Casimir bounds for Ni₆Cu₂ as a triangular trapezohedron

Sites 1…6 are Ni²⁺ (s = 1); sites 7, 8 are Cu²⁺ (s = 1/2). H = Σ J Sᵢ·Sⱼ over 12 bonds (model values, cm⁻¹):
J = 20 on 1–7, 2–8, 3–7, 4–8, 5–7, 6–8
J = 12 on 1–2, 1–6, 2–3, 3–4, 4–5, 5–6
Bound E₀, the lowest of its 2916 energies, by splitting H into solvable pieces.

Bounds are rounded outwards (lower ones down, upper ones up). Gaps, the slack and its shares come from the printed numbers.

If H is a sum of pieces, E₀ is at least the sum of their lowest eigenvalues. S(A) sums the spins on the sites A, so S(A)² = Σ s(s+1) + 2Σ Sᵢ·Sⱼ. Two such spins of sizes a and b, coupled to c (written a ⊗ b → c), have S(A)·S(B) = [c(c+1) − a(a+1) − b(b+1)]/2. Images are under the 12 symmetries generated by (2 6)(3 5) and (1 2 3 4 5 6)(7 8).

Minimizing each bond, E₀ ≥ −6×12×1×(1 + 1) − 6×20×(1/2)×(1 + 1) = −264. That would need S₁·S(2,6,7) = −2×2 − 1 = −5, below its minimum −3.5.

A star is a site with some of its neighbours. A linear program shares the couplings among stars:
  6 S₁·S(2,6,7) ≥ −6×1×(5/2 + 1) = −21; likewise S₂·S(1,3,8), S₃·S(2,4,7), S₄·S(3,5,8), S₅·S(4,6,7) and S₆·S(1,5,8)
  14 S₇·S(1,3,5) ≥ −14×(1/2)×(3 + 1) = −28; likewise S₈·S(2,4,6)
Pairs in several pieces get their full J: 2×6 = 12 on 1–2; 14 + 6 = 20 on 1–7 (and pairs equivalent by symmetry). So E₀ ≥ −6×21 − 2×28 = −182. Bicliques such as S(1,3)·S(2,7) gain nothing.

Any state's mean energy bounds E₀ from above. A collinear state with 2, 4, 6, 7 down satisfies every bond and gives −6×12 − 6×10 = −132. In a coupled state Sᵢ acts as gᵢS(A) (projection theorem), with g = 1 at first. Joining A to B adds the energy K times the product S(A)·S(B), where K = Σ J gᵢgⱼ over the bonds between them:
  Align S(1,3,5) to 3: g = 1/3.
  Align S(2,4,6) to 3: g = 1/3.
  S(1,3,5) with S₇, 3 ⊗ 1/2 → 5/2: product (8.75 − 12 − 0.75)/2 = −2, K = 3×20×(1/3) = 20, energy −40; g scales by (12 − 2)/8.75 = 8/7 and −1/7.
  S(1,3,5,7) with S₈, 5/2 ⊗ 1/2 → 3: product (12 − 8.75 − 0.75)/2 = 1.25, K = 0, energy 0; g scales by (8.75 + 1.25)/12 = 5/6 and 1/6.
  S(1,3,5,7,8) with S(2,4,6), 3 ⊗ 3 → 0: product (0 − 12 − 12)/2 = −12, K = 6×12×(20/63)×(1/3) + 3×20×(1/6)×(1/3) = 230/21, energy −920/7.
So E₀ ≤ −40 − 920/7 = −1200/7, with S = 0.

method | certified E₀ | relative gap to −176.64
12 bonds | ≥ −264.00 | 49%
+ 32 stars | ≥ −182.00 | 3.0%
+ 6 bicliques | ≥ −182.00 | 3.0%
+ mixtures of S(A)², S(B)², S(A)·S(B) (<0.1 s) | ≥ −182.00 | 3.0%
SDP, ⟨O†O⟩ ≥ 0 for O linear in the spins (6 moments, <0.1 s) | ≥ −290.97 | 65%
SDP, O quadratic (50 moments, <0.1 s) | ≥ −177.43 | 0.45%
collinear | ≤ −132.00 | 25%
coupled | ≤ −171.42 | 3.0%
diagonalization (blocks ≤ 145, <0.1 s) | −176.65 to −176.64 | 0

Uncertified ⟨Sᵢ·Sⱼ⟩, averaged over images, in the ground state (coupled state in brackets): −1.363 (−1.270) on 1–2, −0.654 (−0.667) on 1–7. The last split's slack, −176.64 + 182 = 5.36, divides among its pieces by how far their means in that state (from unrounded correlations) exceed their minima:
piece | mean | minimum | share with images
6 S₁·S(2,6,7) | −20.285 | −21 | 80%
14 S₇·S(1,3,5) | −27.47 | −28 | 20%

Diagonalization finds S = 0 for the ground state. It puts other total spins, led by 1, above −166.66, so at least 9.98 cm⁻¹ higher.